Free energy of a spin-3/2 Heisenberg cluster on a ring of 6

Quantum spins a, b, c, d, e, f of size 3/2 have H = ΣJ S·S′ = a·b + a·f + b·c + c·d + d·e + e·f. With ħ and Boltzmann's constant 1, bound F = −T ln Z at T = 2.

Bounds are rounded outwards (lower ones down, upper ones up), and the gaps between them come from the printed numbers.

There are 4⁶ = 4096 states. With X = S(S + 1) = 15/4, the means mₙ of Hⁿ over them are m₁ = 0, m₂ = ΣJ²XX′/3 = (6×(15/4)²)/3 = 225/8 and, with no triangles, m₃ = −ΣJ³XX′/6 = −(6×(15/4)²)/6 = −225/16. Exact integer traces give the next ones as 67635/32, −109575/32, 15729885/64, −102972555/128.

Adding angular momenta, b·(a + c) ≥ −6, f·(a + e) ≥ −6 and d·(c + e) ≥ −6, so H ≥ −18. Parallel spins give the ceiling 27/2.

Z/4096 is the mean over the spectrum of φ(x) = exp(−(1/2)x), whose derivatives alternate in sign. A Gauss, Radau or Lobatto rule replaces the spectrum by a few weighted nodes with the same first K moments. It fixes none, one or both of those two ends as nodes, and the others are the roots of an orthogonal polynomial. By Hermite's remainder it overestimates Z if it has a node at −18, and otherwise underestimates it.
K = 2: Radau gives (25/313) φ(−18) + (288/313) φ(25/16) ≈ 647.2 + 0.4, so F ≥ −29.583.
   Radau gives (162/187) φ(−25/12) + (25/187) φ(27/2) ≈ 2.455 + 0.0002, so F ≤ −18.431.
K = 3: Lobatto gives 0.03825 φ(−18) + 0.8767 φ(−100/191) + 0.08500 φ(27/2) ≈ 309.9 + 1.1 + 0.0001, so F ≥ −28.116.
   Gauss, from the roots of 8x² + 4x − 225, gives 0.47646 φ((−1 − √451)/4) + 0.5235 φ((−1 + √451)/4) ≈ 7.677 + 0.042, so F ≤ −20.722.
K = 4: Radau, from the roots of 2550x² − 6209x − 60025, gives 0.01331958 φ(−18) + 0.5894473 φ(−3.784689) + 0.3972331 φ(6.219591) ≈ 107.9 + 3.9 + 0.02, so F ≥ −26.070.
   Radau, from the roots of 1430x² + 6328x − 28525, gives 0.3177 φ(−7.197) + 0.6455 φ(2.772) + 0.03683 φ(27/2) ≈ 11.61 + 0.16 + 4×10⁻⁵, so F ≤ −21.566.
K = 5: Lobatto, from the roots of x² + 1.481x − 21.49, gives 0.007134 φ(−18) + 0.4307 φ(−5.435) + 0.5363 φ(3.954) + 0.02583 φ(27/2) ≈ 57.81 + 6.52 + 0.07 + 3×10⁻⁵, so F ≥ −24.966.
   Gauss, from the roots of x³ + 1.49893x² − 74.4005x − 28.0949, gives 0.1634 φ(−9.230) + 0.6218 φ(−0.3755) + 0.2148 φ(8.106) ≈ 16.50 + 0.75 + 0.004, so F ≤ −22.331.
K = 6: Radau, from the roots of x³ − 3.029x² − 63.38x + 78.49, gives 0.0037118 φ(−18) + 0.2696 φ(−7.233) + 0.58082 φ(1.197) + 0.14582 φ(9.065) ≈ 30.08 + 10.03 + 0.32 + 0.002, so F ≥ −24.035.
   Radau, from the roots of x³ + 7.5225x² − 47.745x − 148.25, gives 0.0909972 φ(−10.6913) + 0.52801 φ(−2.4624) + 0.3648 φ(5.631) + 0.01621 φ(27/2) ≈ 19.082 + 1.809 + 0.022 + 2×10⁻⁵, so F ≤ −22.716.

Twenty traces took 17 s. Gaps are relative to −T ln 4096 − F, which is 6.53 at the last row's midpoint, and some odd K are skipped.
K | F ≥ | F ≤ | gap
6 | −24.035 | −22.716 | 20%
7 | −23.557 | −22.954 | 9.2%
8 | −23.324 | −23.077 | 3.8%
9 | −23.223 | −23.131 | 1.4%
10 | −23.187 | −23.155 | 0.49%
12 | −23.1697 | −23.1668 | 0.044%
14 | −23.16809 | −23.16788 | 0.0032%
16 | −23.167971 | −23.167959 | 0.00018%
17 | −23.1679647 | −23.1679626 | 3.2×10⁻⁵%
For the lower bound at K = 6, the bond-by-bond floor −45/2 gives −25.386, and the floor −17.40 from a certified diagonalization gives −23.898.

The susceptibility has χT = tr M²e^(−H/T)/Z, with M = ΣSᶻ. The same rules bound that trace, on the spectrum weighted by M², and it is divided by the opposite bound on Z. The mean of M² over all states is ΣX/3 = 15/2, that of M²H is (2/9)ΣJXX′ = 75/4, and higher powers of H give 3975/16, 23295/16, 1320975/64, 20756805/128. With K = 12:
T | F ≥ | F ≤ | χT ≥ | χT ≤
8 | −68.316 | −68.315 | 5.450 | 5.451
4 | −36.772 | −36.771 | 3.956 | 3.957
2 | −23.170 | −23.166 | 2.173 | 2.181
1 | −18.91 | −18.67 | 0.70 | 1.34
1/2 | −18.27 | −17.19 | 0.02 | 8.86